Temple and Schur bounds for Cr₄ as a three-armed star

All 4 sites are Cr³⁺ (s = 3/2). H = Σ J Sᵢ·Sⱼ over 3 bonds (model values, cm⁻¹):
J = 16 on 1–2, 1–3
J = 10 on 1–4
Bound E(S), the lowest energy of total spin S, and find the ground state's spin.

Bounds are rounded outwards (lower ones down, upper ones up), and the terms of Schur's sum are rounded up. Errors and differences come from the printed numbers.

With S(…) summing spins, H is H₀ = 16 S₁·S(2,3,4) plus V = −6 S₁·S₄. If S(2,4) and S(2,3,4) have spins a and b, H₀ has Kambe's levels ε = −8 b(b+1) + 8 S(S+1) − 30. Also −6 S₁·S₄ ≥ −6×(3/2)×(3/2) = −13.5.

By Weyl, a sector's nth level is at least its nth ε − 13.5; ρ is this bound for n = 2. Its first Kambe state has ⟨H⟩ = η ≥ E, where each bond of V adds J × projection factors × the dot product of the groups it joins. V's squared elements w to other states follow from 6j symbols, and only nonzero ones are listed. Temple gives E ≥ η − Σw/(ρ − η) if η < ρ. The Schur complement gives E ≥ L if L < ρ and Σ w/(ε − 13.5 − L) ≤ η − L.

S = 3, 10 multiplets: (a, b) = (3, 9/2) at ε = −132, (2, 7/2) at −60, (3, 7/2) at −60, (1, 5/2) at −4, …
  η = −132 − 6×(1/3)×(−33/4) = −115.5, and ρ = −73.5.
  To (2, 7/2) at −60: w = 6²×15/16 = 33.75
  To (3, 7/2) at −60: w = 6²×5/16 = 11.25
  Temple: E ≥ −115.5 − 45/42 ≥ −116.572.
  Schur: L = −116.546 works, as 33.75/43.046 + 11.25/43.046 ≤ 0.7841 + 0.2614 = 1.0455 ≤ 1.046.

S = 2, 11 multiplets: (a, b) = (2, 7/2) at ε = −108, (3, 7/2) at −108, (1, 5/2) at −52, (2, 5/2) at −52, …
  η = −108 − 6×(2/7)×(−27/4) = −675/7, between −96.4286 and −96.4285. The lowest ε is degenerate, so Weyl's E ≥ −121.5 stands.

S = 1, 9 multiplets: (a, b) = (1, 5/2) at ε = −84, (2, 5/2) at −84, (3, 5/2) at −84, (0, 3/2) at −44, …
  η = −84 − 6×(1/5)×(−21/4) = −77.7. The lowest ε is degenerate, so Weyl's E ≥ −97.5 stands.

Diagonalization certifies −116.24395 ≤ E(3) ≤ −116.24394. Errors from that upper end, relative to η − E ≈ −115.5 + 116.24394 = 0.74394, with Schur and Ritz keeping the lowest Kambe states exactly:
  Weyl: ≥ −145.5 (3933%)
  Temple: ≥ −116.572 (44%)
  1 state: ≥ −116.546 (41%), ≤ −115.5 (100%)
  3 states: ≥ −116.2457 (0.24%), ≤ −116.230 (1.9%)
  6 states: ≥ −116.24397 (<0.01%), ≤ −116.24384 (0.013%)
Second-order perturbation theory, −115.5 − 33.75/72 − 11.25/72 ≈ −116.125, is too high by 16% of η − E.

For other spins Weyl gives E(4) ≥ −81.5 from (3, 9/2), E(0) ≥ −73.5 from (0, 3/2), E(5) ≥ −1.5 from (3, 9/2), and no less for the rest. That leaves S = 2 and 3 open. With every sector diagonalized, E(3) ≤ −116.24394 and any other spin has E ≥ −99.767, so 3 is lowest, by at least 16.47694 cm⁻¹.